Density-matrix conditions for a hexagonal prism in the attractive Hubbard model

The 12 sites have one orbital each, and the 18 bonds are 1–2–3–4–5–6, 7–8–9–10–11–12, 1–6, 1–7, 2–8, 3–9, 4–10, 5–11, 6–12 and 7–12. The Hamiltonian is H = −t Σ hᵢⱼ + U Σ nᵢ↑nᵢ↓, where hᵢⱼ = Σσ (c†ᵢσ cⱼσ + h.c.) hops along a bond. Here t = 1 and U = −6, so energies are in units of t.

We bound E₀, the lowest energy of this finite lattice model with 12 electrons and any spin, by minimizing ⟨H⟩ under conditions that every two-electron density matrix obeys. The dual solutions are verified in interval arithmetic.

Bounds are rounded outwards (lower ones down, upper ones up). Gaps, gains and their percentages come from the printed numbers.

The one-electron levels are ±3, ±2 (twice), ±1 and 0 (four times), so 12 free electrons leave an open shell, with four in the four orbitals at 0. The best determinant found gives E₀ ≤ −41.512 and a Lanczos vector of spin 0 over 853,776 determinants gives E₀ ≤ −42.467, a correlation energy of 0.955.

Averaged over spin rotations and the 24 permutations of the sites that preserve H, the one- and two-electron density matrices have 304 distinct entries, which fix ⟨H⟩ and are tied by ⟨Σnᵢ⟩ = 12 and ⟨c†c(Σnᵢ − 12)⟩ = 0. Condition D asks for ⟨A†A⟩ ≥ 0 for every combination A of products cc, which gives blocks of 78 singlet and 66 triplet pairs. Alone, it lets all 66 electron pairs take the ground state of two electrons with the one-body terms divided by 11. That energy is at least −6.0166 for a singlet and −0.4546 for a triplet, so E₀ ≥ 66×(−6.0166) = −397.0956.

Q does the same for c†c†, and G for c†c less a constant, with 144 charge and 144 spin operators. T1 and T2 ask for ⟨A†A + AA†⟩ ≥ 0 with A made of ccc or of c†cc, in which three-electron terms cancel. Here their terms lie on at most two sites or on one of the 36 connected triples. Symmetry splits the blocks further.

conditions | largest block | seconds | E₀ ≥ | gap/correlation energy
DQ | 16 | 0.2 | −396.001 | 37019%
DG | 20 | 0.5 | −43.600 | 119%
DQG | 20 | 0.6 | −43.492 | 107%
DQG + T1 | 27 | 1.1 | −43.394 | 97%
DQG + T2 terms within a bond | 20 | 1 | −43.492 | 107%
DQG + T2 terms on any two sites | 56 | 1.4 | −43.281 | 85%
DQG + T1 + T2 | 83 | 4.1 | −42.992 | 55%

The optima found violate the missing conditions by these lowest eigenvalues, for A with a unit vector of coefficients over distinct products of spin orbitals.

optimum | Q (singlet, triplet) | G (charge, spin) | T1 (spin ½, 3/2) | T2 (spin ½, 3/2)
D | −0.18, −0.16 | −5.8, −6.0 | −0.64, −0.56 | −5.8, −5.7
DQ | imposed | ≈ 0, −5.0 | −0.50, −0.50 | −5.0, −5.0
DG | −0.097, −0.024 | imposed | −0.069, −0.034 | −0.057, −0.043
DQG | imposed | imposed | −0.042, −0.016 | −0.064, −0.048
DQG + T1 | imposed | imposed | imposed | −0.052, −0.054

A most violated T2 operator at the DQG optimum has 2%, 86% and 12% of its weight on one, two and three sites. Of the 0.500 that T1 and T2 gain together, T1 alone brings 20% and T2 within bonds 0%. Taking one block out of DQG lowers its unrounded bound by 352.508 for G's spin block, 0.164 for G's charge block, 0.086 for D's singlets and 0.086 for Q's singlets, and by under 0.001 for D's triplets or Q's triplets. Some of the uncertified optimal moments compare with the symmetry-averaged trial state's as follows.

moment | DQ | DQG | all five | trial state
⟨n₁↑n₁↓⟩ | 5.500 | 0.440 | 0.431 | 0.434
⟨h₁₂⟩ | 0.000 | 0.696 | 0.715 | 0.671
⟨h₁₇⟩ | 0.000 | 0.583 | 0.557 | 0.533
⟨S₁·S₂⟩ | 0.000 | −0.026 | −0.031 | −0.032
⟨S₁·S₇⟩ | 0.000 | −0.020 | −0.022 | −0.023
natural occupation 5 | 1.000 | 1.049 | 1.017 | 1.041
natural occupation 6 | 1.000 | 1.049 | 1.017 | 1.041
natural occupation 7 | 1.000 | 0.951 | 0.985 | 0.959
natural occupation 8 | 1.000 | 0.951 | 0.985 | 0.959

As U varies, the first three rungs give these lower bounds.

U | best determinant | trial spin | E₀ ≤ | DQ | DG | DQG | last gap/correlation energy
−4 | −31.563 | 0 | −32.461 | −264.001 | −33.338 | −33.246 | 87%
1 | −13.413 | 0 | −13.553 | −14.229 | −13.687 | −13.672 | 85%
2 | −11.067 | 0 | −11.513 | −13.135 | −11.894 | −11.860 | 78%
4 | −7.563 | 0 | −8.461 | −11.635 | −9.309 | −9.246 | 87%
8 | −4.282 | 0 | −5.160 | −9.756 | −6.337 | −6.262 | 126%
16 | −2.221 | 0 | −2.784 | −7.624 | −3.771 | −3.725 | 167%